Three proposed lower bounds for 9 electrons (6 up, 3 down) in a 3D trap

In the 3D continuum and in oscillator units, 9 electrons (6 up, 3 down) have H = Σ (pᵢ² + rᵢ²)/2 + Σ 3/(4rᵢⱼ), with 36 pairs. E is the lowest energy.
Test these claims.
(a) Add a neutralizing ball of radius 2.6. The field's energy is positive, so Σ 1/rᵢⱼ ≥ 0.9·9²/2.6 − Σ rᵢⱼ²/(2·2.6³), and E ≥ 3/2 + 21·√(1 − 6.75/2.6³) + 54.675/2.6.
(b) The ground state without repulsion, at 45/2, has a mean rᵢⱼ² of 21/4. By Jensen's inequality E ≥ 45/2 + 27/√(21/4).
(c) Use 1/r ≥ 3/(2·2.6) − r²/(2·2.6³). Each electron's 8 partners reduce its spring constant by 6/2.6³, and the terms rᵢ·rⱼ average to zero, so E ≥ (45/2)·√(1 − 6/2.6³) + 40.5/2.6.

Final and intermediate bounds are rounded outwards (lower ones down, upper ones up) unless marked otherwise, with their coefficients rounded in the safe direction. The gap comes from the printed bounds.

1. A determinant. Fill the unit oscillator's orbitals, labelled by Cartesian quanta: (0,0,0) (1,0,0) (0,1,0) (0,0,1) (1,0,1) (0,1,1) for spin up; (0,0,0) (1,0,0) (0,1,0) for spin down. The pair distribution follows from the form factors ⟨a|e^(ik·r)|b⟩, quoted without e^(−x/2), where x = k²/2. Each mode contributes the Laguerre polynomial Lₙ(y) on the diagonal, and the squared modulus (m!/n!)y^(n−m)[Lₘ^(n−m)(y)]² between m < n quanta, with y half the square of that component of k.
Averaged over directions, the square of the diagonal form factors' sum is 81 − 54x + 11.4x² − 0.8x³ + 8x⁴/315.
Exchange removes the sum of all squared moduli, 6 + 5x²/3 + 8x⁴/315 (spin up) and 3 + 8x²/15 (spin down).
Halving the rest, Σ⟨e^(ik·rᵢⱼ)⟩ = (36 − 27x + 4.6x² − 0.4x³)e^(−x). By Fourier transformation, xʲe^(−x) adds to ⟨rˢ⟩ the Gaussian's value times (−s/2)(1 − s/2)…(j − 1 − s/2).
In Σ⟨1/rᵢⱼ⟩ the powers of x count as 1, 1/2, 3/4, 15/8 times √(2/π), which gives (36 − 27/2 + 3.45 − 3/4)·√(2/π) ≤ 20.107.
No particle can lose a quantum, so the centre of mass is in its ground state, and the relative motion has the oscillator energy 9 + 12 = 21, half of it kinetic.

2. The upper bound. Stretching only the relative coordinates by t gives ⟨H⟩ ≤ 3/2 + 21/(2t²) + 21t²/2 + 15.081/t. At t = 1.16, E ≤ 36.44.

3. A bound that holds. 1/r is convex in r², so 1/r ≥ 3/(2d) − r²/(2d³) for any d > 0, which leaves a solvable oscillator. The sum of rᵢⱼ² is the particle number times the sum of squared distances from the centre of mass, so only the relative modes soften, to a frequency Ω. Here Ω² = 1 − 6.75/d³ and the constant is 40.5/d. Filling shells, the relative modes give at least 21Ω. At and near the optimized d:
d = 2.3: Ω = √(1 − 6.75/2.3³) ≥ 0.6672 and E ≥ 3/2 + 21·0.6672 + 40.5/2.3 ≥ 33.11
d = 2.6: Ω = √(1 − 6.75/2.6³) ≥ 0.7848 and E ≥ 3/2 + 21·0.7848 + 40.5/2.6 ≥ 33.55
d = 3.2: Ω = √(1 − 6.75/3.2³) ≥ 0.8910 and E ≥ 3/2 + 21·0.8910 + 40.5/3.2 ≥ 32.86

4. The claims.
(a) comes to 39.01 (rounded down), and is false: the trial state lies at least 2.57 below it. The field's energy includes each electron's own, which has to be made finite by smearing and then subtracted. With balls, that takes off at least 0.9·9^(4/3)/2.6.
(b) comes to about 34.28, which the bounds here don't decide. The argument fails. Jensen's inequality needs the mean rᵢⱼ² of the interacting state, which is free to expand.
(c) comes to about 33.84, which the bounds here don't decide. The argument fails. Σ rᵢ·rⱼ over pairs can be as low as −Σ rᵢ²/2, which replaces 8 by 9 for the relative modes.

Result: 33.55 ≤ E ≤ 36.44. The gap is 20.7% of the trial energy's rise above the free level, 36.44 − 45/2 = 13.94.